A characteristic polynomial for Rydberg atoms with blockade on two triangles that share a side

The bonds ⟨ij⟩ are 1–2, 1–3, 2–3, 2–4, 3–4. Each atom is 0 or 1 (excited, at energy δ), and bonded atoms are never both excited. Each allowed flip has amplitude −g. Enclose the lowest eigenvalue E₀ for
  (a) g = 1; δ = −4
  (b) g = 1 on sites 1, 4 and 2 elsewhere; δ = −2
  (c) g = 1; δ = 2

Bounds are rounded outwards (lower ones down, upper ones up). Percentages come from the rounded numbers as printed.

(a) No off-diagonal element is positive, so by Perron–Frobenius some ground state is nonnegative and has every symmetry. Up to the site permutations (1 4) and (2 3), the amplitudes (with their weights) are ψ₁ on 0000 (1), ψ₂ on 1000 (2), ψ₃ on 0100 (2), ψ₄ on 1001 (1). The weight w counts the configurations that share an amplitude. H is symmetric for the squared norm Σ wψ², and ⟨H⟩ = Σ wψ(Hψ)/Σ wψ². On the amplitudes, H acts as
  (Hψ)₁ = −2ψ₂ − 2ψ₃
  (Hψ)₂ = −ψ₁ − 4ψ₂ − ψ₄
  (Hψ)₃ = −ψ₁ − 4ψ₃
  (Hψ)₄ = −2ψ₂ − 8ψ₄
The sums of the principal minors, size by size, are −4 − 4 − 8 = −16; −2 − 2 + 16 + 30 + 32 = 74; 16 + 16 + 16 − 120 = −72; −124. So q(x) = det(x − H) = x⁴ + 16x³ + 74x² + 72x − 124.

Expand about a whole number just below the spectrum: q(−9 + u) = u⁴ − 20u³ + 128u² − 288u + 119. The roots u are real because H is Hermitian, and positive because the signs alternate. With cₖ the coefficient of uᵏ, Σ 1/u = −c₁/c₀ and Σ 1/u² = (c₁² − 2c₀c₂)/c₀², and each sum exceeds the term of the lowest root. Σ 1/u = 288/119 gives E₀ ≥ −8.5869 (Newton's step), and Σ 1/u² = (288² − 2·119·128)/119² gives E₀ ≥ −9 + 119/√52480 ≥ −8.4806. The quotient of the sums is a weighted mean of the roots, so E₀ ≤ −9 + 288·119/52480 ≤ −8.3469. The trial state ψ = (1, 3, 0, 12) has Hψ = (−6, −25, −1, −102) and ⟨H⟩ = (−6 − 150 − 1224)/(1 + 18 + 144) = −1380/163 ≤ −8.4662.

Hence −8.4806 ≤ E₀ ≤ −8.4662, a gap of 3.1% of the trial energy's depth below the best unsymmetrized configuration (at −8). Numerically (uncertified) E₀ ≈ −8.4735, so the upper bound has 51% of the slack.

(b) Now
  (Hψ)₁ = −2ψ₂ − 4ψ₃
  (Hψ)₂ = −ψ₁ − 2ψ₂ − ψ₄
  (Hψ)₃ = −2ψ₁ − 2ψ₃
  (Hψ)₄ = −2ψ₂ − 4ψ₄
The minors add to −2 − 2 − 4 = −8; −2 − 8 + 4 + 6 + 8 = 8; 20 + 8 + 32 − 12 = 48; −64. So q(x) = x⁴ + 8x³ + 8x² − 48x − 64 = (x + 4)(x³ + 4x² − 8x − 16).

Now q(−5 + u) = u⁴ − 12u³ + 38u² − 28u + 1. Σ 1/u = 28 gives E₀ ≥ −4.9643, and Σ 1/u² = (28² − 2·1·38)/1² gives E₀ ≥ −5 + 1/√708 ≥ −4.9625. Their quotient gives E₀ ≤ −5 + 28·1/708 ≤ −4.9604. The trial state ψ = (3, 3, 2, 6) has Hψ = (−14, −15, −10, −30) and ⟨H⟩ = (−42 − 90 − 40 − 180)/(9 + 18 + 8 + 36) = −352/71 ≤ −4.9577.

Hence −4.9625 ≤ E₀ ≤ −4.9604, a gap of 0.22% of the upper bound's depth below the best unsymmetrized configuration (at −4). Numerically E₀ ≈ −4.96239, so the upper bound has 95% of the slack.

(c) Now
  (Hψ)₁ = −2ψ₂ − 2ψ₃
  (Hψ)₂ = −ψ₁ + 2ψ₂ − ψ₄
  (Hψ)₃ = −ψ₁ + 2ψ₃
  (Hψ)₄ = −2ψ₂ + 4ψ₄
The minors add to 2 + 2 + 4 = 8; −2 − 2 + 4 + 6 + 8 = 14; −8 − 8 − 8 + 12 = −12; −28. So q(x) = x⁴ − 8x³ + 14x² + 12x − 28.

Now q(−2 + u) = u⁴ − 16u³ + 86u² − 172u + 84. Σ 1/u = 43/21 gives E₀ ≥ −1.5117, and Σ 1/u² = (172² − 2·84·86)/84² gives E₀ ≥ −2 + 84/√15136 ≥ −1.3173. Their quotient gives E₀ ≤ −2 + 172·84/15136 ≤ −1.0454. The trial state ψ = (9, 3, 3, 1) has Hψ = (−12, −4, −3, −2) and ⟨H⟩ = (−108 − 24 − 18 − 2)/(81 + 18 + 18 + 1) = −76/59 ≤ −1.2881.

Hence −1.3173 ≤ E₀ ≤ −1.2881, a gap of 2.3% of the trial energy's depth below the best unsymmetrized configuration (at 0). Numerically E₀ ≈ −1.2933, so the lower bound has 82% of the slack.